Diffusion coefficient of a lattice gas whose particles have two internal states

Each site of an infinite chain is empty (0) or holds one particle, in state X or Y. Strings of adjacent sites change at these rates:
X0 ⇌ 0X: 1 both ways
XY ⇌ YX: 1 both ways
X0 ⇌ 0Y: 1/2 forward, 1/3 back
0X ⇌ Y0: 1/2 forward, 1/3 back
In equilibrium the sites are independent, and 0, X, Y have probabilities 2/7, 2/7, 3/7. Particles are conserved, so there is no gap: if nothing else is conserved, hydrodynamics predicts that a wave of small wave number k relaxes at the rate Dk². Bound the Green–Kubo coefficient D.

Bounds are rounded outwards (lower ones down, upper ones up). Percentages come from the printed bounds, and the one after “at least” is rounded down.

The density is 5/7, and the particle number's variance per site is χ = 10/49. By the Varadhan–Spohn formula, Dχ is the infimum of ΣPc(d + δG)². The sum is over the forward moves, of probability P, rate c and particle displacement d, and δG is the change in any weighted count G of local patterns. G = 0 gives Dχ ≤ (4/49) + (4/49)(1/2) + (4/49)(1/2) = 8/49, so D ≤ 4/5.

Upper bounds. Let N count a pattern, with * for any site. Scaling one count optimally removes b²/A, where b = ΣPc·d·δG and A = ΣPc·δG². For G = N(XY) − N(YX), the flux Pc splits by (d, δG), apart from (0, 0), as (−1, −1): 30/2401, (−1, 0): 52/2401, (−1, 1): 16/2401, (0, −2): 24/2401, (0, −1): 120/2401, (1, −1): 16/2401, (1, 0): 116/2401, (1, 1): 18/343, (1, 2): 36/2401. The distinct gains from a pattern of up to 3 sites that contains no 0, alone or less its mirror image:
G | b | A | D ≤
N(XY) | 2/49 | 286/2401 | 0.7315
N(XXY) | 4/343 | 0.05137 | 0.7871
N(XYY) | 6/343 | 0.06329 | 0.7764
N(XY) − N(YX) | 4/49 | 548/2401 | 0.6570
N(XXY) − N(YXX) | 8/343 | 0.05909 | 0.7549
N(XYY) − N(YYX) | 12/343 | 0.09047 | 0.7338
Together, N(XY) − N(YX), N(X*Y) − N(Y*X) and N(XXY) − N(YXX) have A = [[548/2401,−264/2401,256/16807], [−264/2401,608/2401,920/16807], [256/16807,920/16807,0.05909]] and b = (4/49, 0, 8/343). The weights −A⁻¹b = (−0.421, −0.151, −0.146) remove b·A⁻¹b, and give D ≤ 0.6151.

Lower bounds. Take other reversible rates a, of either sign, on the same moves, such that forward minus backward rates in a window equal h(window less its last site) − h(window less its first). Then ΣPa·δG = 0 for every G, and Cauchy–Schwarz gives Dχ ≥ (ΣPad)²/Σ(Pa²/c).
With each rule padded to 2 sites, take a = 2 for X0→0X, 3 for XY→YX, 3 for X0→0Y, −3 for 0X→Y0. Then h = 5[X] + 2[Y], where brackets test a pattern. So Dχ ≥ (32/49)²/(214/49), and D ≥ 256/535.
With each rule padded to 4 sites, take a = 32 for 0X00→00X0, 22 for 0X0X→00XX, 20 for 0X0Y→00XY, 22 for XX00→X0X0, 12 for XX0X→X0XX, 10 for XX0Y→X0XY, 20 for YX00→Y0X0, 10 for YX0X→Y0XX, 8 for YX0Y→Y0XY, 11 for 0XY0→0YX0, 13 for 0XYX→0YXX, 13 for 0XYY→0YXY, 13 for XXY0→XYX0, 15 for XXYX→XYXX, 15 for XXYY→XYXY, 13 for YXY0→YYX0, 15 for YXYX→YYXX, 15 for YXYY→YYXY, 18 for 0X00→00Y0, 27 for 0X0X→00YX, 24 for 0X0Y→00YY, 9 for XX00→X0Y0, 18 for XX0X→X0YX, 15 for XX0Y→X0YY, 9 for YX00→Y0Y0, 18 for YX0X→Y0YX, 15 for YX0Y→Y0YY, −18 for 00X0→0Y00, −9 for 00XX→0Y0X, −9 for 00XY→0Y0Y, −27 for X0X0→XY00, −18 for X0XX→XY0X, −18 for X0XY→XY0Y, −24 for Y0X0→YY00, −15 for Y0XX→YY0X, −15 for Y0XY→YY0Y. Then h = 50[*X*] − 19[*XX] − 21[*XY] + 12[*Y*] + 6[*YX] + 4[*YY] + [X*X] + 6[X*Y] − 19[XX*] + 18[XXX] + 15[XXY] + 6[XY*] − 9[XYX] − 12[XYY] + 6[Y*X] + 6[Y*Y] − 21[YX*] + 15[YXX] + 17[YXY] + 4[YY*] − 12[YYX] − 10[YYY]. So Dχ ≥ (1384/343)²/(149.5), and D ≥ 0.5336.

Optimizing over all patterns, or all such rates, within a window:
sites | independent choices of a | D ≥ | D ≤ | seconds
2 | 2 | 0.4786 | 0.6570 | <0.01
3 | 2 | 0.4786 | 0.6137 | 0.01
4 | 8 | 0.5342 | 0.5971 | 0.1
5 | 16 | 0.5378 | 0.5900 | 1
6 | 54 | 0.5584 | – | 0.6

So 0.5584 ≤ D ≤ 0.5900, a width of 5.4% of the upper bound. The uncorrelated estimate G = 0 is too high by at least 35%. With the same rates at other densities (a on 5 sites, G on 4):
density | bound from G = 0 | D ≥ | D ≤
5/23 | 0.8000 | 0.7498 | 0.7552
5/11 | 0.8000 | 0.6715 | 0.6922
15/17 | 0.8000 | 0.4035 | 0.5121
45/47 | 0.8000 | 0.3234 | 0.4653